Temple's inequality by Wick ordering in three dimensions

(a) A particle in three dimensions has H = −∇² + V with V = x⁴/5 + x²y²/4 + z⁴/4 − x²z/10 + 4x² + y² + z² (ħ²/2m = 1). E₀ is its lowest energy. Enclose E₀ from the mean and variance of H in a Gaussian.
(b) As in (a), with V = x⁴/5 + x²y²/4 + z⁴/4 − x²z/2 + 4x² + y² + z².
(c) As in (a), with V = x⁴/5 + x²y²/4 + z⁴/4 − x²z + 4x² + y² + z².

Bounds are rounded outwards (lower ones down, upper ones up), and energy variances are rounded up. Gaps and percentages come from the rounded numbers as printed.

(a) The ground state is unchanged by every reversal of coordinates that keeps V; let E₁ be the next such level. With V₀ = 4x² + y² + 25z²/16,
  V − V₀ = (1/5)(x² − z²/8 − 1/8)² + (79/320)(z² − 91/79)² + x²y²/4 + (1/20)(xz − x)² − 209/632
V₀'s first such excited state is the one that grows as z times its Gaussian, at 2 + 1 + 5/4 + 5/2 = 27/4, so E₁ ≥ 27/4 − 209/632 > 32/5 = ρ. If E₁ ≥ ρ, then (H − E₀)(H − ρ) ≥ 0, so a state of mean energy η < ρ and variance σ² gives Temple's bounds η − σ²/(ρ − η) ≤ E₀ ≤ η.

If a Gaussian φ² gives x the variance α, the Wick powers :x²: = x² − α, :x³: = x³ − 3αx and :x⁴: = x⁴ − 6αx² + 3α² are orthogonal, with ⟨(:xⁿ:)²⟩ = n!αⁿ. Mixed powers are their products. In them, the constant term of Hφ/φ is η and the rest gives σ².

Take φ = e^(−x² − y²/2 − 3z²/4), with variances (1/4, 1/2, 1/3). Then
  Hφ/φ = x⁴/5 + x²y²/4 + z⁴/4 − x²z/10 − 5z²/4 + 9/2
    = (1/5):x⁴: + (1/4):x²y²: + (1/4):z⁴: − (1/10):x²z: + (17/40):x²: + (1/16):y²: − (3/4):z²: − (1/40):z: + 2033/480
  σ² = (1/5)²(3/32) + (1/4)²(1/16) + (1/4)²(8/27) + (1/10)²(1/24) + (17/40)²(1/8) + (1/16)²(1/2) + (3/4)²(2/9) + (1/40)²(1/3) ≤ 0.177
with 71% of that from :z²:. So η = 2033/480 and E₀ ≥ 2033/480 − 0.177/(32/5 − 2033/480) > 4.1536.

Take φ = e^(−21x²/20 − 21y²/40 − 5z²/8), with variances (5/21, 10/21, 2/5). Then
  Hφ/φ = x⁴/5 + x²y²/4 + z⁴/4 − x²z/10 − 41x²/100 − 41y²/400 − 9z²/16 + 22/5
    = (1/5):x⁴: + (1/4):x²y²: + (1/4):z⁴: − (1/10):x²z: − (11/2100):x²: − (361/8400):y²: + (3/80):z²: − (1/42):z: + 92851/22050
  σ² = (1/5)²(5000/64827) + (1/4)²(10000/194481) + (1/4)²(384/625) + (1/10)²(20/441) + (11/2100)²(50/441) + (361/8400)²(200/441) + (3/80)²(8/25) + (1/42)²(2/5) ≤ 0.0467
with 82% of that from :z⁴:. So η = 92851/22050 and E₀ ≥ 92851/22050 − 0.0467/(32/5 − 92851/22050) > 4.1895.

So 4.1895 ≤ E₀ ≤ 4.2110, a gap of 0.51% of the zero-point energy. Numerically (uncertified) E₀ ≈ 4.20707. On the same scale the lower bounds 4.1536 and 4.1895 miss it by 1.3% and 0.42%, and the upper bounds 4.2355 and 4.2110 by 0.68% and 0.093%.

(b) With V₀ = 49x²/16 + y² + 25z²/16,
  V − V₀ = (1/5)(x² − 5z²/8 + 15/32)² + (11/64)(z² − 57/44)² + x²y²/4 + (1/4)(xz − x)² + x²/2 − 117/352
V₀'s first such excited state is the one that grows as z times its Gaussian, at 7/4 + 1 + 5/4 + 5/2 = 13/2, so E₁ ≥ 13/2 − 117/352 > 61/10 = ρ.

Take φ = e^(−x² − y²/2 − 3z²/4), with variances (1/4, 1/2, 1/3). Then
  Hφ/φ = x⁴/5 + x²y²/4 + z⁴/4 − x²z/2 − 5z²/4 + 9/2
    = (1/5):x⁴: + (1/4):x²y²: + (1/4):z⁴: − (1/2):x²z: + (17/40):x²: + (1/16):y²: − (3/4):z²: − (1/8):z: + 2033/480
  σ² = (1/5)²(3/32) + (1/4)²(1/16) + (1/4)²(8/27) + (1/2)²(1/24) + (17/40)²(1/8) + (1/16)²(1/2) + (3/4)²(2/9) + (1/8)²(1/3) ≤ 0.192
with 65% of that from :z²:. So η = 2033/480 and E₀ ≥ 2033/480 − 0.192/(61/10 − 2033/480) > 4.132.

So 4.132 ≤ E₀ ≤ 4.236, a gap of 2.5% of the zero-point energy. Numerically (uncertified) E₀ ≈ 4.2039. On the same scale the lower bound misses it by 1.7%, and the upper by 0.76%.

(c) With V₀ = 25x²/9 + y² + 16z²/9,
  V − V₀ = (1/5)(x² − 15z²/16 + 85/72)² + (19/256)(z² − 386/171)² + x²y²/4 + (3/8)(xz − 4x/3)² + x²/12 − 337/513
V₀'s first such excited state is the one that grows as z times its Gaussian, at 5/3 + 1 + 4/3 + 8/3 = 20/3, so E₁ ≥ 20/3 − 337/513 > 6 = ρ.

Take φ = e^(−x² − y²/2 − z²/2), with variances (1/4, 1/2, 1/2). Then
  Hφ/φ = x⁴/5 + x²y²/4 + z⁴/4 − x²z + 4
    = (1/5):x⁴: + (1/4):x²y²: + (1/4):z⁴: − :x²z: + (17/40):x²: + (1/16):y²: + (3/4):z²: − (1/4):z: + 681/160
  σ² = (1/5)²(3/32) + (1/4)²(1/16) + (1/4)²(3/2) + (1/16) + (17/40)²(1/8) + (1/16)²(1/2) + (3/4)²(1/2) + (1/4)²(1/2) ≤ 0.501
with 56% of that from :z²:. So η = 681/160 and E₀ ≥ 681/160 − 0.501/(6 − 681/160) > 3.968.

So 3.968 ≤ E₀ ≤ 4.257, a gap of 6.9% of the zero-point energy. Numerically (uncertified) E₀ ≈ 4.1939. On the same scale the lower bound misses it by 5.4%, and the upper by 1.5%.